Is there a gap in a chain of 3 species with biased exchange?

Each site of an infinite chain has the states |0⟩, |1⟩, |2⟩, and H = Σhᵢ, where hᵢ acts on 2 consecutive sites as P₁ + P₂ + P₃ + (1/4)P₄, with orthogonal projectors on
P₁: |01⟩ − 4|10⟩
P₂: 2|02⟩ − 3|20⟩
P₃: |12⟩ − 2|21⟩
P₄: |22⟩
Bound Δ, the infimum of the positive spectrum over all finite defects and domain walls between zero-energy states.

All bounds are rounded outwards (lower ones down, upper ones up). The percentage after “at least” comes from the printed bounds, and is rounded down.

The moves conserve the counts N(1) and N(2). Up to period 3, the repeating patterns on which no term acts are 0 and 1.

Upper bounds. H maps a finite defect in such patterns only to other shapes and positions of it, and any positive level among these is at least Δ (z is the Bloch phase per step, tried at ±1). A search of hundreds of defects for low levels gave these examples:
- …000 1 000… only hops, in steps of 1. On it 17H = 17 − 4z − 4z⁻¹. At z = 1 this is 9/17.
- …111 2 111… only hops, in steps of 1. On it 5H = 5 − 2z − 2z⁻¹. At z = 1 this is 1/5.
- …000 2 000… only hops, in steps of 1. On it 13H = 13 − 6z − 6z⁻¹. At z = 1 this is 1/13.

On 3 sites, h₁+h₂ splits the strings on which it acts into connected classes:
001 010 100 (and 1 more with this spectrum): [[1,−4,0], [−4,17,−4], [0,−4,16]]/17, eigenvalues 0, 13/17, 21/17
002 020 200: [[4,−6,0], [−6,13,−6], [0,−6,9]]/13, eigenvalues 0, 7/13, 19/13
012 021 102 120 201 210: [[286,−442,−260,0,0,0], [−442,1224,0,0,−510,0], [−260,0,1380,−510,0,0], [0,0,−510,986,0,−442], [0,−510,0,0,830,−260], [0,0,0,−442,−260,1924]]/1105, characteristic polynomial x(x − 2)(221x² − 442x + 168)², eigenvalues 0, 0.510 (×2), 1.49 (×2), 2
022 202 220: [[29,−24,0], [−24,52,−24], [0,−24,49]]/52, characteristic polynomial 2704x³ − 6760x² + 4325x − 557, eigenvalues 0.172, 0.770, 1.56
112 121 211: [[1,−2,0], [−2,5,−2], [0,−2,4]]/5, eigenvalues 0, 3/5, 7/5
122 212 221: [[9,−8,0], [−8,20,−8], [0,−8,21]]/20, characteristic polynomial 400x³ − 1000x² + 661x − 93, eigenvalues 0.192, 0.804, 1.50
222: 1/2

Lower bounds. Let εₘ be the least nonzero level of m consecutive terms with open ends. Terms more than 1 apart commute, so their products are ≥ 0, and ‖h‖ ≤ 1. Squaring the block and adding its translates, as Knabe did, then gives Δ ≥ (mεₘ − 1)/(m − 1), which no length below makes positive. A semidefinite program also finds a γ for which H² − γH splits into positive m-term pieces and positive distant products, so Δ ≥ γ.
m | largest matrix | εₘ ≥ | in the class of | unknowns in the program | γ | seconds
2 | 6 | 0.1717 | 022 | 4 | 0.0769230 | 0.04
3 | 12 | 0.1372 | 0022 | – | not run | 0.01
4 | 30 | 0.1189 | 00022 | – | not run | 0.02
5 | 90 | 0.1081 | 000022 | – | not run | 0.05
6 | 210 | 0.1011 | 0000022 | – | not run | 0.2

A short certificate, checked exactly, is M = {h₁,h₂} + ΣᵢΣ_P aᵢ(P) g(P) Pᵢ ≥ 0, where h = Σg(P) P:
projector | g | a₁, a₂ | g − Σa
P₁ | 1 | 2/3, 10/39 | 1/13
P₂ | 1 | 6/13, 6/13 | 1/13
P₃ | 1 | 1/3, 23/39 | 1/13
P₄ | 1/4 | −1/3, 79/156 | 1/13
The anticommutators have total weight 1 at distance 1, as in H², and farther terms commute and have products ≥ 0. So the translates of M add up to at most H² − (1/13)H, and Δ ≥ 1/13. On each class of connected states on which a term acts, M is
001 010 100 (and 1 more with this spectrum): [[170,−836,624], [−836,4410,−4264], [624,−4264,7072]]/11271, eigenvalues 0, 0.119, 0.914
002 020 200: [[24,−60,36], [−60,150,−90], [36,−90,54]]/169, eigenvalues 0 (×2), 228/169
012 021 102 120 201 210: eigenvalues 0, 0.0107, 0.0126, 1.49, 1.51, …
022 202 220: [[3427,−3816,1728], [−3816,7200,−5256], [1728,−5256,4724]]/8112, eigenvalues 0.00387, 0.275, 1.61
112 121 211: [[115,−308,156], [−308,837,−442], [156,−442,260]]/975, characteristic polynomial x(24375x² − 30300x + 749), eigenvalues 0, 0.0252, 1.22
122 212 221: eigenvalues 0.0173, 0.273, 1.50
222: 35/208

The certificate meets the last defect's level, so Δ = 1/13 exactly. The level ε₆ exceeds Δ by at least 31%.